Sturmian bounds for H₁₁¹⁰⁺ as a centred octahedron with a larger concentric tetrahedron

Nucleus 1 (charge 1) is at the origin; nuclei 2–7 (charge 1) are 2 from the origin along ±x, ±y and ±z; nuclei 8–11 (charge 1) are 3 from the origin along (1,1,1), (1,−1,−1), (−1,1,−1) and (−1,−1,1). They are held fixed. An electron in ℝ³, at distances r₁, …, r₁₁ from them, has H = −½Δ − 1/r₁ − … − 1/r₁₁ in atomic units. We enclose its ground energy E.

Bounds are rounded outwards (lower ones down, upper ones up), and the ratios Mv/v up for E's lower bound and down for its upper one. Gaps and percentages of −E come from the printed bounds.

The point group Td makes the sites within {2–7} and {8–11} equivalent. The table gives the distances Rᵢⱼ, the potential of the other charges Zⱼ, and ⟨H⟩ (rounded up) in each nucleus's own 1s orbital. Distances, overlaps and matrices are shown rounded, but used unrounded.
site | to 1 | to 2–7 | to 8–11 | Σ Zⱼ/Rᵢⱼ | 1s energy
1 | – | 2 (×6) | 3 (×4) | 4.33 | −4.65
2 | 2 | 2.83 (×4), 4 | 2.46 (×2), 4.46 (×2) | 3.42 | −3.85
8 | 3 | 2.46 (×3), 4.46 (×3) | 4.90 (×3) | 2.84 | −3.30
Site 1 gives E ≤ −4.65, and merging all 11 units of charge gives E ≥ −60.5.

In the inner product of −½Δ + k²/2, k/rᵢ = Σₙ Pᵢₙ/n, where Pᵢₙ projects on the n² Sturmians of shell n about site i (hydrogen orbitals, all with exponent k). So H ≥ −k²/2 exactly when K = Σ ZᵢPᵢₙ/n is at most k (Birman–Schwinger). Past shell N, replacing 1/n by 1/(N+1) raises K and gives a lower bound on E, while replacing it by 0 gives an upper bound. As Σₙ Pᵢₙ = 1, either leaves a finite matrix.

For N = 1, K ≤ 5.5 + ½Σ ZᵢPᵢ₁, and that sum's nonzero eigenvalues are those of Mᵢⱼ = S(Rᵢⱼ)Zⱼ, with the overlap S(R) = (1+kR)e^(−kR). For a positive v, the top one lies between the least and greatest (Mv)ᵢ/vᵢ (Collatz–Wielandt). At k = 6.1, S(2) = 6.6×10⁻⁵ and the rest are under 0.0005. With v = 1 the greatest ratio is 1.001. So K ≤ 5.5 + 1.001/2 ≤ 6.1, and E ≥ −18.605.
For the upper bound, K ≥ Σ ZᵢPᵢ₁. At k = 1.6, S(2) = 0.171, S(2.46) = 0.096, S(2.83) = 0.060, S(3) = 0.048, S(4) = 0.012, S(4.46) = 0.0064 and S(4.90) = 0.0035. Here are M, with its columns summed over equivalent sites, and a v:
M | 1 | 2–7 | 8–11 | v | Mv/v
1 | 1 | 1.027 | 0.191 | 3 | 1.748
2 | 0.171 | 1.252 | 0.205 | 2 | 1.610
8 | 0.048 | 0.307 | 1.010 | 1 | 1.767
So K reaches 1.610 ≥ 1.6, and E ≤ −1.28.

More shells, with k tuned, give these bounds in interval arithmetic. Only functions invariant under Td are needed, as the ground state is positive.
N | functions | tail 11/(N+1) | lower | upper | gap/(−E) | time
1 | 3 | 11/2 | −18.1 | −1.3 | 351% | 90 ms
2 | 8 | 11/3 | −9.41 | −2.10 | 153% | 60 ms
3 | 16 | 11/4 | −6.25 | −2.92 | 70% | 80 ms
4 | 29 | 11/5 | −5.17 | −3.65 | 32% | 50 ms
6 | 72 | 11/7 | −4.83 | −4.55 | 5.9% | 60 ms
8 | 144 | 11/9 | −4.795 | −4.759 | 0.75% | 0.1 s
12 | 403 | 11/13 | −4.7857 | −4.7765 | 0.19% | 0.5 s
16 | 866 | 11/17 | −4.7839 | −4.7801 | 0.079% | 1.7 s
20 | 1591 | 11/21 | −4.7832 | −4.7812 | 0.042% | 6.7 s
From N = 12 to 20 the gap falls like N^−3.0. The upper bound passes site 1's −4.65 by N = 8. An uncertified Ritz calculation in 473 Gaussians gives −4.7824.

A cut only misprices the weight beyond it. Here, uncertified, are the N = 20 trial state's weights ⟨Pᵢₙ⟩ in percent, the Gaussians' ⟨1/rᵢ⟩ = −∂E/∂Zᵢ, and the same derivative of the N = 2 lower bound.
site | n=1 | 2 | 3 | 4 | 5 | 6 | 7 | 8 | n>8 | ⟨1/rᵢ⟩ | at N=2
1 | 38.4 | 37.9 | 17.6 | 4.6 | 1.0 | 0.1 | 0.2 | <0.1 | 0.2 | 1.15 | 2.83
2 | 2.3 | 8.0 | 20.9 | 33.0 | 25.7 | 7.6 | 0.9 | 0.4 | 1.2 | 0.501 | 1.68
8 | 0.1 | 0.8 | 4.1 | 13.4 | 26.0 | 29.0 | 18.0 | 5.7 | 2.9 | 0.334 | 1.45
So ⟨−½Δ⟩ ≈ −4.782 + 1.15 + 6×0.501 + 4×0.334 ≈ 0.71. Cutting only some sites from 16 shells to 2 drops the lower bound from −4.784 to −6.156 for {8–11} (29% of −E), −6.098 for {2–7} (27%) and −4.797 for {1} (0.27%).

Changing the charge of {2–7}, at N = 16:
charge | E
0.25 | [−2.5612, −2.5581]
0.5 | [−3.2936, −3.2905]
0.75 | [−4.0352, −4.0319]
1 | [−4.7839, −4.7801]
1.25 | [−5.5396, −5.5347]
1.5 | [−6.3036, −6.2962]
E is concave in it, with slope −6⟨1/r₂⟩. So the chords from 1 to 0.75 and 1.25 prove 0.49 ≤ ⟨1/r₂⟩ ≤ 0.507.